Spectral gap of a quantum graph with nine vertices and 16 wires

The wires are AG, CE, EG, EH, EI of length 1; AB, BG, BI, DE, FG of length 2; AD, BC, CF, DF, FH, HI of length 4. The Hamiltonian is −d²/dx², with ψ continuous and outgoing slopes that add up to zero at each vertex, so λ₁ = 0. Bound the gap λ₂. Then enclose the next levels.

Bounds are rounded outwards (lower ones down, upper ones up). Percentages and ratios come from the printed bounds.

No single cut disconnects the graph, so rearrangement compares it with a ring of the same length 39: λ₂ ≥ 4π²/1521 ≥ 0.0259.

From above, take ψ linear on each wire, with A = −3, B = −9, C = −3, D = 9, E = −2, F = 10, G = −2, H = −1, I = −7.

wire | ℓ | ∫ψ′² | ∫ψ | ∫ψ²
AB | 2 | 18 | −12 | 78
AD | 4 | 36 | 12 | 84
AG | 1 | 1 | −5/2 | 19/3
BC | 4 | 9 | −24 | 156
BG | 2 | 49/2 | −11 | 206/3
BI | 2 | 2 | −16 | 386/3
CE | 1 | 1 | −5/2 | 19/3
CF | 4 | 169/4 | 14 | 316/3
DE | 2 | 121/2 | 7 | 134/3
DF | 4 | 1/4 | 38 | 1084/3
EG | 1 | 0 | −2 | 4
EH | 1 | 1 | −3/2 | 7/3
EI | 1 | 25 | −9/2 | 67/3
FG | 2 | 72 | 8 | 56
FH | 4 | 121/4 | 18 | 364/3
HI | 4 | 9 | −16 | 76
all | 39 | 1327/4 | 5 | 3964/3

With its mean removed, λ₂ ≤ (1327/4)/(3964/3 − 5²/39) = 17251/68676 ≤ 0.2512.

On all such functions, ∫ψ′² − 0.24∫ψ² has the diagonal (1.19, 0.95, 0.78, 0.2, 4.02, 0.13, 2.52, 0.78, 1.19) and the off-diagonals −1.04 for ℓ = 1, −0.58 for ℓ = 2 and −0.41 for ℓ = 4. Of its pivots 1.19, 0.667, 0.528, −0.030, 24.8, 1.39, 2.04, 0.505, 0.237, one is negative, so these functions' gap exceeds 0.24. The rest of a general ψ vanishes at the vertices, adds its energy without a cross term, and costs at least π²/16. By Cauchy–Schwarz, 1/λ₂ ≤ 1/0.24 + 16/π², so λ₂ ≥ 0.1727. Dividing the wires into equal elements, the same two arguments give:

length | nodes | lower | upper | width/upper | time
1 | 32 | 0.2003 | 0.2046 | 2.1% | 4 ms
1/2 | 71 | 0.2009 | 0.2021 | 0.59% | 7 ms
1/4 | 149 | 0.20111 | 0.20137 | 0.13% | 20 ms
1/8 | 305 | 0.201145 | 0.201210 | 0.032% | 0.1 s

On a wire of length ℓ, a solution of energy k² is fixed by its end values, which allows an exact count. The number of levels below k² is Σ⌊kℓ/π⌋ plus the number of negative Gaussian pivots of the vertex matrix with diagonal Σ cot kℓ and off-diagonals −1/sin kℓ.

Here every kℓ is below π, so only the pivots count.

k | pivots, A to I | count
0.4485 | 2.65, 1.55, 0.946, −0.324, 16.8, 2.49, 4.02, 0.875, 0.00032 | 1
0.44851 | 2.65, 1.55, 0.946, −0.324, 16.8, 2.49, 4.02, 0.875, −0.00037 | 2

The count alone gives 0.2011522 ≤ λ₂ ≤ 0.2011613, and its lower bound is 7.8 times the first one.

The same count encloses the next levels, here beside Friedlander's lower bound (nπ/78)² and the levels ((n − 1)π/39)² of an interval, which are no bound in general.

n | Friedlander | interval | lower | upper
3 | 0.0146 | 0.0260 | 0.2175 | 0.2176
4 | 0.0259 | 0.0584 | 0.2709 | 0.2711
5 | 0.0405 | 0.104 | 0.4112 | 0.4113
6 | 0.0584 | 0.162 | 0.5169 | 0.5170
7 | 0.0794 | 0.234 | 0.5634 | 0.5635
8 | 0.103 | 0.318 | 0.8233 | 0.8234
9 | 0.131 | 0.415 | 0.9436 | 0.9437
10 | 0.162 | 0.526 | 1.064 | 1.065
11 | 0.196 | 0.649 | 1.198 | 1.199
12 | 0.233 | 0.785 | 1.527 | 1.529